Frustrating spins 1 and 3/2 on a triangular bipyramid

Sites 1, 2, 3 have spin s = 3/2; sites 4, 5 have spin s = 1. H = Σ J Sᵢ·Sⱼ over 9 bonds:
J = 1 on 1–2, 1–4, 2–3, 2–5, 3–4
J = x on 1–3, 1–5, 2–4, 3–5
As x rises from 0, bound the first point x* at which the ground state's total spin changes.

Bounds are rounded outwards (lower ones down, upper ones up), and the intercepts and slopes of the states' lines are rounded up. Percentages come from the printed bounds.

Write H = A + xB. For x ≤ 0, Lieb–Mattis applies to the sublattices {1,3,5} and {2,4}, of spins 2×3/2 + 1 = 4 and 3/2 + 1 = 5/2, so S = 3/2. Let E be the lowest energy with S = 3/2, and F that of the other 6 sectors. Certified diagonalization (<0.1 s) gives, at x = 0:
S | multiplets | energy ≥ | slope ⟨B⟩ ≤
1/2 | 15 | −9.864 | 2.537
3/2 | 24 | −11.408 | 6.553
5/2 | 24 | −9.275 | 6.436
7/2 | 18 | −6.195 | 6.406
9/2 | 10 | −2.130 | 6.467
The 2 sectors left out have energy ≥ 2.933.

Split B into solvable pieces, with S(…) summing spins:
  0.5 S(1,3,5)² ≥ 0
  S₂·S₄ ≥ −1×(3/2 + 1) = −2.5
Subtract the squares' s(s+1) terms, 1×3.75 + 0.5×2 = 4.75. So B ≥ −2.5 − 4.75 = −7.25. By Weyl, F ≥ −9.864 − 7.25x while E's state at x = 0 gives E ≤ −11.407 + 6.553x, so x* ≥ 1.543/13.803 ≥ 0.111.

E and F are concave, so they lie above their chords and below their states' lines ⟨A⟩ + x⟨B⟩. The spin holds while one of E's lines is under F's chords, and has changed once one of F's lines is under E's chords. A coarse scan first finds the spin changed at x = 0.5, so start there.
x = 0.5: E ≥ −8.279 with line −11.072 + 5.587x, and F ≥ −8.702 (S = 1/2) with line −9.667 + 1.933x.
  −11.072 + 5.587x minus F's chord is −1.208 at 0 and 0.4235 at 0.5, so x* ≥ 0.5×1.208/1.6315 ≥ 0.370.
  −9.667 + 1.933x minus E's chord is 1.741 at 0 and −0.4215 at 0.5, so x* ≤ 0.5×1.741/2.1625 ≤ 0.403.
x = 0.39: E ≥ −8.922 with line −11.281 + 6.051x, and F ≥ −8.929 (S = 1/2) with line −9.777 + 2.177x.
  −11.281 + 6.051x minus F's chord is −1.417 at 0 and 0.00789 at 0.39, so x* ≥ 0.39×1.417/1.42489 ≥ 0.3878.
  −9.777 + 2.177x minus E's chord is 1.631 at 0 and −0.00597 at 0.39, so x* ≤ 0.39×1.631/1.63697 ≤ 0.3886.

So 0.3878 ≤ x* ≤ 0.3886. The width is 0.21% of the lower end, and Weyl's bound reached 29% of that end. To first order in x, S = 1/2 would cross at (−9.864 + 11.408)/(6.553 − 2.537) ≈ 0.384. Classical spins start to cant near 0.360. Further diagonalization finds a ground state with S = 1/2 at x = 0.39, 0.5, 1, 1.5, 2, 3, 5 and 10.